A Delsarte–Yudin test of a cyclic code of length 39 and dimension 5 over GF(3) as a ground state of 1/r⁴ on S⁷⁷

N = 243 classical particles lie on the unit sphere in ℝ⁷⁸, and r is the chord between two. The energy E sums 1/r⁴ over all 29403 pairs, and E₀ is its minimum. The candidate is the sequences of length 39 over GF(3) that obey the linear recurrence with characteristic polynomial z⁵ + 2z⁴ + z² + 2, with each symbol replaced by a vertex of an equilateral triangle centred at 0 and the whole vector normalized.

Bounds are rounded outwards (lower ones down, upper ones up). Unlike other decimals, differences from a bound (also as percentages) use its printed value.

Words that differ in w places have the inner product 1 − (1/26)w. The code is linear, and listing it gives each word's partners as 26 at w = 21, 162 at w = 26, 26 at w = 27, 26 at w = 30, 2 at w = 39.

With t = x·y = 1 − r²/2, a pair has f(t) = 1/(2 − 2t)². The zonal polynomials of S⁷⁷ are P₁ = t, P₂ = (78t² − 1)/77, P₃ = (80t³ − 3t)/77, P₄ = (6560t⁴ − 480t² + 3)/6083, … Decimals are calculated from unrounded values, and then rounded.
t | partners n | f | P₂ | P₃ | P₄
−1/2 | 2 | 1/9 | 37/154 | −17/154 | 293/6083
−2/13 | 26 | 169/900 | 1/91 | 34/15379 | −0.00077034
−1/26 | 26 | 169/729 | −23/2002 | 487/338338 | 5983/15794233
0 | 162 | 1/4 | −1/77 | 0 | 3/6083
5/26 | 26 | 169/441 | 7/286 | −5/48334 | −0.00095010
So E/N = ½ Σ n f = 30.7978. The candidate's structure factors S_k = 1 + Σ n P_k are S₁ = 0, S₂ = 0, S₃ = 1620/1859, S₄ = 1.1413, so it's a 2-design. Any configuration's S_k are sums of squares, and for h = Σ c_k P_k,
2E/N = 243c₀ − h(1) + Σ n (f − h) + Σ_(k≥1) c_k S_k.
A bound needs h ≤ f and c₁, c₂, … ≥ 0.

In an ideal 3-design, the 242 partners would have Σt = −1, Σt² = 55/26, Σt³ = −1. Gauss quadrature puts them at the roots of 4264t² + 2002t − 29, that is at −0.4836, 0.0141, with weights 8.85, 233.15. Let h touch f nearby. The divided differences of f at −1/2, −1/2, 0, 0 are
order 0: 1/9, 1/9, 1/4, 1/4
order 1: 4/27, 5/18, 1/2
order 2: 7/27, 4/9
order 3: 10/27
Newton's products expand as
t + 1/2 = 1/2 + P₁
(t + 1/2)² = 41/156 + P₁ + (77/78) P₂
(t + 1/2)²t = 1/78 + (23/80) P₁ + (77/78) P₂ + (77/80) P₃
So h = 1087/4212 + (37/72) P₁ + (1309/2106) P₂ + (77/216) P₃. The slack f − h = (1/27)(t + 1/2)²t²(13 − 10t)/(1 − t)² is nonnegative on [−1, 1). Hence E₀/N ≥ (243c₀ − h(1))/2 = (243 × 1087/4212 − 7/4)/2, and
30.480 ≤ E₀/N ≤ 30.798.

These bounds differ by 0.318, which is 46% of the 0.695 saved over random positions. Of the slack, 4.7% comes from t = −2/13, 0.6% from t = −1/26, 45.7% from t = 5/26 and 49.0% from S₃.

Lower degrees give 30.00 (degree 1, contacts at −0.004) and 30.33 (degree 2, contacts at −1, 0.005).